Certified bond orders and charges of a seven-site cluster with 12 bonds in the Hubbard model

The seven sites have one orbital each, and the 12 bonds are 1–2–…–7, 1–6, 2–4, 2–6, 2–7, 4–6 and 4–7. The Hamiltonian is H = −t Σ hᵢⱼ + U Σ nᵢ↑nᵢ↓, where hᵢⱼ = Σσ (c†ᵢσ cⱼσ + h.c.) hops along a bond. Here t = −1 and U = 6, so energies are in units of |t|.

Consider the lowest state of this finite lattice model with six electrons and total spin S = Sᶻ = 0, or the equal mixture if there are several. We bound its expectation values of 10 local operators X, such as h₂₄, n₁, n₇↑n₇↓ and S₁·S₂. A bond's order is ⟨hᵢⱼ⟩/2.

Bounds are rounded outwards (lower ones down, upper ones up, after a tiny safety margin that can shift even round values). Ratios and percentages come from the printed numbers.

The one-electron levels are −1.828, −1.618 (twice), 0, 0.618 (twice) and 3.828, so six free electrons close a shell below a gap of 1.618. A Lanczos vector of spin 0 over 1225 determinants shows that the lowest singlet has ⟨H⟩ ≤ −5.3964, against −4.6208 for the best determinant found, a correlation energy of 0.7756. So that singlet's ⟨X⟩ lies between the least and greatest values over all moments that obey its ceiling on ⟨H⟩, make ⟨A†B⟩ a positive semidefinite matrix, and have ⟨A†Z⟩ = 0 for Z = Σnᵢ − 6 and the total Sᶻ and S⁺. They are also invariant under spin rotations and the six permutations of the sites that preserve H. A and B run over 1, cᵢσ, nᵢ, nᵢ↑nᵢ↓, cᵢ↑cᵢ↓ and the spins Sᵢ and the families below, together with adjoints, spin-rotated images and i ↔ j.

level | added | moments | ⟨H⟩ ≥ | room under the ceiling | room/correlation energy | seconds for all X
1 | nᵢ↓cᵢ↑ on the 7 sites | 62 | −6.4350 | 1.0386 | 134% | 0.9
2 | Sᶻᵢcⱼ↑ + S⁻ᵢcⱼ↓ on the 12 bonds; Sᶻᵢcₖ↑ + S⁻ᵢcₖ↓ on the 9 pairs i, k two bonds apart | 238 | −5.6902 | 0.2938 | 38% | 4.1
3 | Sᶻᵢ(nⱼ↓ − ½)cⱼ↑ + S⁻ᵢ(nⱼ↑ − ½)cⱼ↓ on the 12 bonds; c†ᵢσ cⱼσ′ and cᵢσ cⱼσ′ on the 12 bonds; nᵢcⱼ↑ on the 12 bonds; Sᵢ×Sⱼ on the 12 bonds | 635 | −5.5436 | 0.1472 | 19% | 26
4 | stationarity conditions, ⟨[H, A†B]⟩ = 0, true of any eigenstate, for A and B of the form cᵢ↑ or nᵢ↓cᵢ↑ | 642 | −5.5428 | 0.1464 | 19% | 25

Each end of each interval on ⟨X⟩ has its own verified certificate.

X | free electrons | level 1 | level 2 | level 3 | level 4 | symmetry-averaged trial state
h₁₂ | −1.068 | [−1.10, −0.38] | [−0.93, −0.53] | [−0.873, −0.592] | [−0.817, −0.639] | −0.721
h₂₄ | −0.534 | [−0.77, 0.20] | [−0.62, −0.10] | [−0.564, −0.207] | [−0.507, −0.254] | −0.418
h₂₇ | −0.707 | [−0.98, 0.04] | [−0.77, −0.27] | [−0.707, −0.367] | [−0.655, −0.413] | −0.554
h₂₄ − h₁₂ | 0.534 | [−0.25, 1.16] | [0.01, 0.73] | [0.091, 0.603] | [0.168, 0.528] | 0.303
n₁ | 0.626 | [0.62, 1.06] | [0.74, 0.98] | [0.776, 0.947] | [0.820, 0.911] | 0.876
n₇ | 0.580 | [0.21, 1.24] | [0.51, 1.05] | [0.597, 0.976] | [0.668, 0.927] | 0.764
n₂↑n₂↓ | 0.348 | [−0.001, 0.171] | [0.012, 0.125] | [0.028, 0.111] | [0.044, 0.089] | 0.067
n₇↑n₇↓ | 0.084 | [−0.01, 0.26] | [−0.001, 0.121] | [−0.001, 0.085] | [0.005, 0.058] | 0.016
S₁·S₂ | −0.107 | [−0.67, 0.35] | [−0.33, −0.06] | [−0.298, −0.115] | [−0.291, −0.118] | −0.219
S₂·S₄ | −0.027 | [−0.35, 0.69] | [−0.16, 0.14] | [−0.072, 0.110] | [−0.068, 0.105] | 0.045

Level 2 proves that ⟨h₂₄⟩ > ⟨h₁₂⟩. Level 3 proves that the interaction lowers ⟨S₁·S₂⟩. Level 4 proves that the interaction lowers ⟨n₇↑n₇↓⟩. Subtracting level 4's intervals of h₂₄ and h₁₂ would give [0.132, 0.563], 1.20 times as wide as bounding the difference itself. Stationarity narrows the intervals by 5% for S₂·S₄ up to 47% for n₁.

A worse trial state raises the ceiling. At level 3 the interval for h₁₂ then grows like this:

ceiling raised by | room | interval | width/√room
0 | 0.1472 | [−0.873, −0.592] | 0.73
0.1 | 0.2472 | [−0.909, −0.544] | 0.73
0.4 | 0.5472 | [−0.981, −0.434] | 0.74
2 | 2.1472 | [−1.173, −0.068] | 0.75

From the first row to the third, the width goes as the room to the power 0.51, near the ½ expected if the least energy at fixed ⟨X⟩ is quadratic in ⟨X⟩.